From density inequalities to an energy bound: Ra³⁺

The radium ion Ra³⁺ has 85 electrons and a fixed nucleus, with H = Σᵢ(−½∇ᵢ² − 88/rᵢ) + W (continuum, nonrelativistic, atomic units), where W sums 1/rᵢⱼ over 3570 pairs. A state with density ρ has kinetic energy T ≥ K∫ρ^(5/3) with K = 2.235 (Lieb–Thirring, with Frank, Hundertmark, Jex and Nam's constant), and ⟨W⟩ ≥ D(ρ) − C∫ρ^(4/3) with C = 1.68 (Lieb–Oxford), where D is the Hartree energy. Use them to bound Ra³⁺'s lowest energy E.

Bounds are rounded outwards (lower ones down, upper ones up). Gaps and percentages come from the printed numbers.

The Hartree–Fock determinant [Xe] 4f¹⁴ 5d¹⁰ 6s² 6p⁵ ²P° gives E ≤ −23092. It has T = 23093 against K∫ρ^(5/3) = 17175, and a repulsion 401 below its Hartree energy against the allowance C∫ρ^(4/3) = 878 (ρ spherically averaged). So Lieb–Thirring gives away 5918, or 26% of T, and Lieb–Oxford 477.

Without W, Lieb–Thirring gives E ≥ −1.471 × 88² × 85^(1/3) ≥ −50087, where the exact shells give −88²(2/2 + 8/8 + 18/18 + 32/32 + 25/50) ≥ −34848. To keep W, use D(ρ) ≥ ∫Vρ − D(σ), which drops D(ρ − σ) ≥ 0. Here σ is a sum of Gaussians of charges q and radii a, with the potential V = Σq erf(r/a)/r. Then E ≥ 85μ − D(σ) + ∫min[Kρ^(5/3) − Cρ^(4/3) − (88/r − V + μ)ρ], minimized over ρ at each point. With (q, a) = (2.3, 0.011), (12.3, 0.053), (32.6, 0.17), (36.6, 0.55) and μ = −2.7, E ≥ −35175. That is still 327 below the bare shells.

Instead, apply Lieb–Thirring only to a share ε of T, just to tame the concave term, and keep the rest exact. As f(ρ) = εKρ^(5/3) − Cρ^(4/3) ≥ −C²ρ/(4εK), that costs about εT + 85C²/(4εK) = 23093ε + 26.8/ε, which suggests ε ≈ 0.034. The full bound is best at ε = 0.033, which leaves 85 electrons in h = −0.4835∇² − 88/r + V − C²/(0.132K), a shift of about 9.57. Then (q, a) = (1.2, 0.0098), (5.5, 0.039), (16.1, 0.11), (36.3, 0.31), (24.6, 0.97) gives D(σ) ≤ 9014.72 (the unrounded sum of self-energies near 58.6, 309, 940, 1696, 249 and cross terms near 185, 197, 158, 34.3, 856, 721, 157, 2005, 458, 989) and, per electron, the lower bounds 1s² −3461.39, 2s² −598.34, 2p⁶ −577.25, 3s² −154.07, 3p⁶ −144.06, 3d¹⁰ −125.52, 4s² −44.24, 4p⁶ −39.80, 4d¹⁰ −31.58, 4f¹⁴ −20.34, 5s² −17.11, 5p⁶ −15.48, 5d¹⁰ −12.73, 6s² −11.26, 6p⁵ −10.91, so E ≥ −15269.97 − 9014.72 ≥ −24285.

A better line under f is a tangent to its convex envelope g, taken at the local value of σ: f(ρ) ≥ g(σ) + g′(σ)(ρ − σ). For ε = 0.05, g = f above ρ = (C/(2εK))³ = 425, where the determinant has about 22 electrons. Now h = −0.475∇² − 88/r + V + g′(σ), with (q, a) = (0.19, 0.0053), (1.2, 0.012), (5.5, 0.041), (15.6, 0.11), (36, 0.3), (25.2, 0.95). The tables give its terms at a few radii (adding V's parts as rounded), and then its filled levels beside the unscreened ones.

r | σ | V | g′(σ)
0.01 | 84600 | 19 + 91 + 148 + 160 + 135 + 30 = 583 | 261
0.03 | 10800 | 6 + 40 + 128 + 156 + 135 + 30 = 495 | 41.5
0.1 | 1180 | 2 + 12 + 55 + 125 + 131 + 30 = 355 | −2.87
0.3 | 94.1 | 0.6 + 4.0 + 18.3 + 52.0 + 101.1 + 29.0 = 205.0 | −6.31
1 | 1.75 | 0.2 + 1.2 + 5.5 + 15.6 + 36.0 + 21.8 = 80.3 | −6.31
3 | under 0.001 | 0.06 + 0.40 + 1.83 + 5.20 + 12.00 + 8.40 = 27.89 | −6.31

subshell | electrons | −88²/(1.9n²) | determinant's orbital energy | level ≥
1s | 2 | −4076 | −3390 | −3320.62
2s | 2 | −1019 | −589 | −579.76
2p | 6 | −1019 | −568 | −561.37
3s | 2 | −453 | −149 | −148.63
3p | 6 | −453 | −139 | −139.65
3d | 10 | −453 | −120 | −122.80
4s | 2 | −255 | −38.2 | −40.63
4p | 6 | −255 | −33.6 | −36.47
4d | 10 | −255 | −25.0 | −28.63
4f | 14 | −255 | −13.3 | −17.63
5s | 2 | −163 | −9.08 | −13.83
5p | 6 | −163 | −7.28 | −12.27
5d | 10 | −163 | −4.12 | −9.58
6s | 2 | −113 | −2.12 | −8.02
6p | 5 | −113 | −1.58 | −7.67

With D(σ) ≤ 9092.69 (the unrounded sum of self-energies near 2.72, 47.9, 294, 883, 1723, 267 and cross terms near 19.6, 28.5, 30.4, 25.7, 5.69, 174, 191, 162, 35.9, 825, 738, 164, 1983, 464, 1028) and ∫[σg′(σ) − g(σ)] ≤ 337.07, E ≥ −14616.81 − 9092.69 − 337.07 ≥ −24047. Other shares, with σ refitted, give:

ε | constant shift: E ≥ | tangent: E ≥ | gain
0.01 | −25610 | −25605 | 5
0.03 | −24294 | −24157 | 137
0.1 | −25487 | −24245 | 1242
0.2 | −28505 | −24880 | 3625

Evaluating each step in the determinant splits the gap (uncertified):

step | constant, ε = 0.033 | tangent, ε = 0.05
Lieb–Oxford | 477 | 477
Lieb–Thirring on εT | 195 | 296
replacing f by a line | 502 | 168
D(ρ − σ) | 2 | 2
the rest (orbital relaxation, mesh and rounding) | 17 | 12

The pointwise, constant and tangent bounds miss the determinant by 52%, 5.2% and 4.1% of its energy. In the last, Lieb–Oxford causes 50% of the gap. The bound −24047 closes 92% of the bare shells' gap. Onsager's smearing, which needs no share of T, gives the best bound, E ≥ −23481. The pointwise, constant and tangent bounds took 0.7, 1 and 9 seconds, but the constant one started from the σ of Onsager's bound, which took 8.